Ising model on the trellis lattice: how to share the energy among clusters

The infinite trellis lattice has sites (0,0), (0,1), repeated with periods (2,0) and (1,2), with metric R² = x² + 3y². Each site has a spin σ = ±1, and H = Σ J σᵢσⱼ, counting each pair once, with couplings labelled by symmetry class.

class | R² | example | pairs per site
1 | 3 | (0,0) to (0,1) | 1/2
2 | 4 | (1,−1) to (0,0) | 1
2′ | 4 | (0,0) to (2,0) | 1

Bound the ground-state energy per site, E₀, for (J₁, J₂, J₂′) = (10, 6, 5), (6, 5, 2) and (−5, −4, 3).

With spatial averages C = ⟨σᵢσⱼ⟩, the energy per site is E = (1/2)J₁C₁ + J₂C₂ + J₂′C₂′. If a cluster's energy ε averages to E over its symmetry images, then E₀ ≥ min ε. Equal shares divide each coefficient by the number of such terms in the cluster. Optimized shares, from a linear program, move weight between terms that are congruent under the lattice's symmetries. Consistent marginals also allow differences of congruent products that are not in H, which average to zero too. Every bound is checked exactly on all states. The clusters need not be nested, and a site's letter also stands for its value.

sites | cluster | terms in C₁, C₂, C₂′ | states up to symmetry
4 | a (0,0), b (0,1), c (−1,2), d (1,2) | 1, 2, 1 | 12
6 | a (1,−1), b (0,0), c (2,0), d (0,1), e (2,1), f (1,2) | 2, 4, 2 | 24
7 | a (0,0), b (2,0), c (0,1), d (2,1), e (−1,2), f (1,2), g (3,2) | 2, 4, 4 | 72
10 | a (−1,−1), b (1,−1), c (−2,0), d (0,0), e (2,0), f (−2,1), g (0,1), k (2,1), l (−1,2), m (1,2) | 3, 8, 6 | 288
11 | a (−2,0), b (0,0), c (2,0), d (4,0), e (−2,1), f (0,1), g (2,1), k (4,1), l (−1,2), m (1,2), o (3,2) | 4, 6, 8 | 1056

The 4-site cluster can be checked by hand. The table below lists its states up to symmetry and a flip of all spins, with their sums of the terms in C₁, C₂, C₂′, and their energies.
For (10, 6, 5), equal shares for (C₁, C₂, C₂′) are (5, 3, 5), which gives ε₁ ≥ −10.
For (6, 5, 2), equal shares are (3, 5/2, 2), which gives ε₂ ≥ −6.
For (−5, −4, 3), equal shares are (−5/2, −2, 3), which gives ε₃ ≥ −11/2.

abcd | sums of its terms | ε₁ | 2ε₂ | 2ε₃
++++ | 1, 2, 1 | 16 | 20 | −7
+++− | 1, 0, −1 | 0 | 2 | −11
++−− | 1, −2, 1 | 4 | 0 | 9
+−++ | −1, −2, 1 | −6 | −12 | 19
+−+− | −1, 0, −1 | −10 | −10 | −1
+−−− | −1, 2, 1 | 6 | 8 | 3

For (10, 6, 5), take σ = −1 only where 2x − y ≡ 0, 3 mod 8 (4-site cell). Its moments (C₁, C₂, C₂′) are (−1, 0, −1), so E₀ ≤ −10. The table gives a lowest state of each cluster under equal shares, and its lower bounds. Gaps, in brackets, are relative to the ordering energy (a uniformly random configuration’s energy minus this one’s), 10. Consistent marginals gain nothing over optimized shares on these clusters. An entry “same” repeats the bound to its left.

sites | lowest state | equal | optimized
4 | +−+− | −10 | same
6 | ++−−++ | −10 | same
7 | +−−+++− | −21/2 (5.0%) | −10
10 | +−+−+−+−+− | −10 | same
11 | +−+−−+−++−+ | −10 | same

So E₀ = −10. On 7 sites equal shares pick +−−+++−, which, averaged over the cluster's symmetries, gives ⟨cf⟩ = 0 but ⟨ce⟩ = −1, although these are congruent.

For (6, 5, 2), take σ = −1 only where y ≡ 0 mod 2 (2-site cell). Its moments are (−1, −1, 1), so E₀ ≤ −6. Gaps, in brackets, are relative to the ordering energy, 6. Consistent marginals gain nothing over optimized shares on these clusters.

sites | lowest state | equal | optimized
4 | +−++ | −6 | same
6 | +−−++− | −6 | same
7 | +−−+++− | −13/2 (8.3%) | −6
10 | +−−+++−−−+ | −37/6 (2.8%) | −6
11 | ++++−−−−+++ | −6 | same

So E₀ = −6.

For (−5, −4, 3), take σ = −1 only where 2x − y ≡ 0, 7 mod 8 (4-site cell). Its moments are (1, 0, −1), so E₀ ≤ −11/2. Gaps, in brackets, are relative to the ordering energy, 11/2. Consistent marginals gain nothing over optimized shares on these clusters.

sites | lowest state | equal | optimized
4 | +++− | −11/2 | same
6 | ++−+−+ | −11/2 | same
7 | +−+−++− | −6 (9.1%) | −11/2
10 | +−++−++−+− | −11/2 | same
11 | +−+−+−+−+−+ | −11/2 | same

So E₀ = −11/2.

The linear programs for the two largest clusters took 0.1 s on 10 sites and 0.5 s on 11 sites.